Testing six moments of two qubits

X, Y, Z are Pauli matrices. Does any state have these means?
  (a) ⟨X₂⟩ = 0.6, ⟨Z₂⟩ = 0.8, ⟨X₁Z₂⟩ = 0.6, ⟨Y₁Y₂⟩ = 0.2, ⟨Z₁X₂⟩ = −0.2, ⟨Z₁Z₂⟩ = −0.1
  (b) ⟨X₂⟩ = 0, ⟨Z₂⟩ = 0, ⟨X₁Z₂⟩ = 0.8, ⟨Y₁Y₂⟩ = 1, ⟨Z₁X₂⟩ = 0.8, ⟨Z₁Z₂⟩ = −0.6
  (c) ⟨X₂⟩ = −1, ⟨Z₂⟩ = 0, ⟨X₁Z₂⟩ = −0.2, ⟨Y₁Y₂⟩ = 0.7, ⟨Z₁X₂⟩ = 0, ⟨Z₁Z₂⟩ = 0.6
  (d) ⟨X₂⟩ = 0.6, ⟨Z₂⟩ = 0, ⟨X₁Z₂⟩ = −0.6, ⟨Y₁Y₂⟩ = −0.8, ⟨Z₁X₂⟩ = 1, ⟨Z₁Z₂⟩ = 0

(a) For A = x₁ + x₂·iY₁ + x₃·X₂ + x₄·Z₁Z₂ + x₅·iY₂ with real x, every state has ⟨A†A⟩ = xᵀMx ≥ 0. Here Mᵢⱼ is the real part of ⟨Oᵢ†Oⱼ⟩, for the operators O in A:
  M₁₁ = 1; M₁₂ = 0; M₁₃ = ⟨X₂⟩; M₁₄ = ⟨Z₁Z₂⟩; M₁₅ = 0
  M₂₂ = 1; M₂₃ = 0; M₂₄ = ⟨X₁Z₂⟩; M₂₅ = ⟨Y₁Y₂⟩
  M₃₃ = 1; M₃₄ = 0; M₃₅ = −⟨Z₂⟩
  M₄₄ = 1; M₄₅ = ⟨Z₁X₂⟩
  M₅₅ = 1
With the given numbers, M = [[1, 0, 0.6, −0.1, 0], [0, 1, 0, 0.6, 0.2], [0.6, 0, 1, 0, −0.8], [−0.1, 0.6, 0, 1, −0.2], [0, 0.2, −0.8, −0.2, 1]]. No principal 2 × 2 minor is negative. Completing squares,
  10xᵀMx = (2/5)(5x₂ + 3x₄ + x₅)² + (2/5)(3x₁ + 5x₃ − 4x₅)² + (4/5)(3x₁ − 2x₄ + 2x₅)² + (1/80)(19x₁ + 16x₄)² − (85/16)x₁².

The squared forms are independent, so a negative coefficient makes xᵀMx negative for some x, and no state has these means. For example, A = 1 + iY₁ − 2X₂ − Z₁Z₂ − 2iY₂ demands 11 − 4⟨X₂⟩ − 2⟨Z₁Z₂⟩ − 2⟨X₁Z₂⟩ − 4⟨Y₁Y₂⟩ − 8⟨Z₂⟩ + 4⟨Z₁X₂⟩ ≥ 0, but 11 − 4·0.6 − 2·(−0.1) − 2·0.6 − 4·0.2 − 8·0.8 + 4·(−0.2) = −0.4.

(b) With the given numbers, M = [[1, 0, 0, −0.6, 0], [0, 1, 0, 0.8, 1], [0, 0, 1, 0, 0], [−0.6, 0.8, 0, 1, 0.8], [0, 1, 0, 0.8, 1]]. Completing squares,
  5xᵀMx = 5x₃² + (1/5)(5x₁ − 3x₄)² + (1/5)(5x₂ + 4x₄ + 5x₅)².

No square has a negative coefficient, which proves nothing by itself. But the means are those of |↑↑⟩ + 2|↑↓⟩ + 2|↓↑⟩ − |↓↓⟩ (with Z = 1 on ↑), of squared norm 10.

(c) With the given numbers, M = [[1, 0, −1, 0.6, 0], [0, 1, 0, −0.2, 0.7], [−1, 0, 1, 0, 0], [0.6, −0.2, 0, 1, 0], [0, 0.7, 0, 0, 1]]. Completing squares,
  10xᵀMx = 10(−x₁ + x₃)² + (1/10)(7x₂ + 10x₅)² + (1/510)(51x₂ − 20x₄)² + (2/11985)(153x₁ + 235x₄)² − (918/235)x₁².

No state has these means: A = 1 + X₂ − Z₁Z₂ demands 3 + 2⟨X₂⟩ − 2⟨Z₁Z₂⟩ ≥ 0, but 3 + 2·(−1) − 2·0.6 = −0.2.

(d) With the given numbers, M = [[1, 0, 0.6, 0, 0], [0, 1, 0, −0.6, −0.8], [0.6, 0, 1, 0, 0], [0, −0.6, 0, 1, 1], [0, −0.8, 0, 1, 1]]. Completing squares,
  5xᵀMx = (1/5)(5x₁ + 3x₃)² + (16/5)x₃² + (1/5)(5x₂ − 3x₄ − 4x₅)² + (1/45)(13x₄ + 9x₅)² − (5/9)x₄².

No state has these means: A = iY₁ − 2Z₁Z₂ + 3iY₂ demands 14 − 4⟨X₁Z₂⟩ + 6⟨Y₁Y₂⟩ − 12⟨Z₁X₂⟩ ≥ 0, but 14 − 4·(−0.6) + 6·(−0.8) − 12 = −0.4.